15 free fermions in a polyomino of 15 squares

· · · · · A
· B C D E F
G H I J · ·
K L M N · ·
O · · · · ·

A to O are unit squares. Spinless fermions fill the lowest 15 levels λₙ of the continuum −∇² in their union, which has hard walls. Bound each level and the total energy. What would spin change?

Bounds are rounded outwards (lower ones down, upper ones up). Gaps and percentages come from the printed bounds.

With area 15, the Li–Yau bound on the sum is 2π×15²/15 ≥ 94.24. Cutting the region into rectangles, and freeing each side that isn't entirely wall, lowers every level. A rectangle's levels are π² times the sum of (half-waves/length)² along x and y:

piece | size | hard on | levels/π²
AF | 1×2 | right, bottom, top | (1/2)² + (1/2)² = 1/2; (1/2)² + 1 = 5/4; too high: (1/2)² + (3/2)² = 5/2
BCDHIJLMN | 3×3 | bottom, top | 0 + (1/3)² = 1/9; (1/3)² + (1/3)² = 2/9; 0 + (2/3)² = 4/9; (1/3)² + (2/3)² = 5/9; (2/3)² + (1/3)² = 5/9; (2/3)² + (2/3)² = 8/9; 0 + 1 = 1; (1/3)² + 1 = 10/9; 1 + (1/3)² = 10/9; too high: (2/3)² + 1 = 13/9
E | 1×1 | bottom, top | 0 + 1 = 1; too high: 1 + 1 = 2
GK | 1×2 | left, top | (1/2)² + (1/4)² = 5/16; (1/2)² + (3/4)² = 13/16; too high: (1/2)² + (5/4)² = 29/16
O | 1×1 | left, right, bottom | 1 + (1/2)² = 5/4; too high: 1 + (3/2)² = 13/4

Hard partitions raise every level:

piece | size | levels/π²
AF | 1×2 | 1 + (1/2)² = 5/4; 1 + 1 = 2; too high: 1 + (3/2)² = 13/4
BCDHIJLMN | 3×3 | (1/3)² + (1/3)² = 2/9; (1/3)² + (2/3)² = 5/9; (2/3)² + (1/3)² = 5/9; (2/3)² + (2/3)² = 8/9; (1/3)² + 1 = 10/9; 1 + (1/3)² = 10/9; (2/3)² + 1 = 13/9; 1 + (2/3)² = 13/9; (1/3)² + (4/3)² = 17/9; (4/3)² + (1/3)² = 17/9; 1 + 1 = 2; too high: (2/3)² + (4/3)² = 20/9
E | 1×1 | 1 + 1 = 2; too high: 1 + 2² = 5
GKO | 1×3 | 1 + (1/3)² = 10/9; 1 + (2/3)² = 13/9; 1 + 1 = 2; too high: 1 + (4/3)² = 25/9

Crouzeix–Raviart levels μₙ on triangles of diameter at most h give 1/λₙ ≤ 1/μₙ + (0.1893h)² (Liu). This proves λ₁₇ ≥ 19.3, which lets the Lehmann–Goerisch method turn 16 piecewise polynomial Ritz functions into lower bounds. Level by level, there are four lower bounds and two upper ones:

n | ≥ cut | ≥ enclosing 6×5 box | ≥ Liu | ≥ Lehmann | ≤ Ritz | ≤ partitioned
1 | 1.09 | 0.66 | 1.91 | 1.92618 | 1.92619 | 2.20
2 | 2.19 | 1.49 | 3.93 | 3.95966 | 3.95967 | 5.49
3 | 3.08 | 1.85 | 5.36 | 5.39176 | 5.39177 | 5.49
4 | 4.38 | 2.67 | 6.34 | 6.39852 | 6.39855 | 8.78
5 | 4.93 | 2.86 | 8.44 | 8.53351 | 8.53354 | 10.97
6 | 5.48 | 3.82 | 9.19 | 9.33963 | 9.33971 | 10.97
7 | 5.48 | 4.04 | 9.65 | 9.79929 | 9.79937 | 10.97
8 | 8.01 | 4.64 | 10.58 | 10.69010 | 10.69015 | 12.34
9 | 8.77 | 4.78 | 11.76 | 11.92497 | 11.92505 | 14.26
10 | 9.86 | 5.96 | 12.05 | 12.19686 | 12.19693 | 14.26
11 | 9.86 | 6.02 | 13.91 | 14.10513 | 14.10520 | 14.26
12 | 10.96 | 6.59 | 14.03 | 14.22785 | 14.22797 | 18.65
13 | 10.96 | 7.24 | 15.73 | 15.98160 | 15.98176 | 18.65
14 | 12.33 | 7.41 | 16.95 | 17.20500 | 17.20607 | 19.74
15 | 12.33 | 7.93 | 17.43 | 17.72509 | 17.72589 | 19.74

Below, bracketing sums the cut and partitioned columns, and the finer Liu row and the last row sum theirs. The other rows are separate runs. Rows with a polynomial degree use Lehmann–Goerisch and Ritz, on meshes that are plain or graded towards the re-entrant corners. Liu's totals are compared with the last upper bound.

method | size | total ≥ | total ≤ | gap/upper | time
bracketing | 5 and 4 pieces | 109 | 187 | 42% | –
Liu, h = 0.50 | 338 edges | 133.5 | – | 16% | 50 ms
Liu, h = 0.13 | 5672 edges | 157.2 | – | 1.4% | 0.6 s
degree 2 | 99 functions | no bound, as Ritz value 16 is 20.65 | 167.7 | – | 8 ms
degree 3 | 238 functions | 153.8 | 160.3 | 4.1% | 30 ms
degree 3, graded | 646 functions | 155.8 | 159.8 | 2.5% | 50 ms
degree 5, graded | 3016 functions | 159.4051 | 159.4079 | 0.0018% | 0.2 s

With spin ½, the 15 particles can share orbitals.

up, down | lower | upper | share of the polarized energy
14, 1 | 143.60 | 143.61 | 90%
13, 2 | 130.36 | 130.37 | 82%
12, 3 | 119.77 | 119.78 | 75%
11, 4 | 111.94 | 111.95 | 70%
10, 5 | 106.37 | 106.38 | 67%
9, 6 | 103.51 | 103.52 | 65%
8, 7 | 101.38 | 101.39 | 64%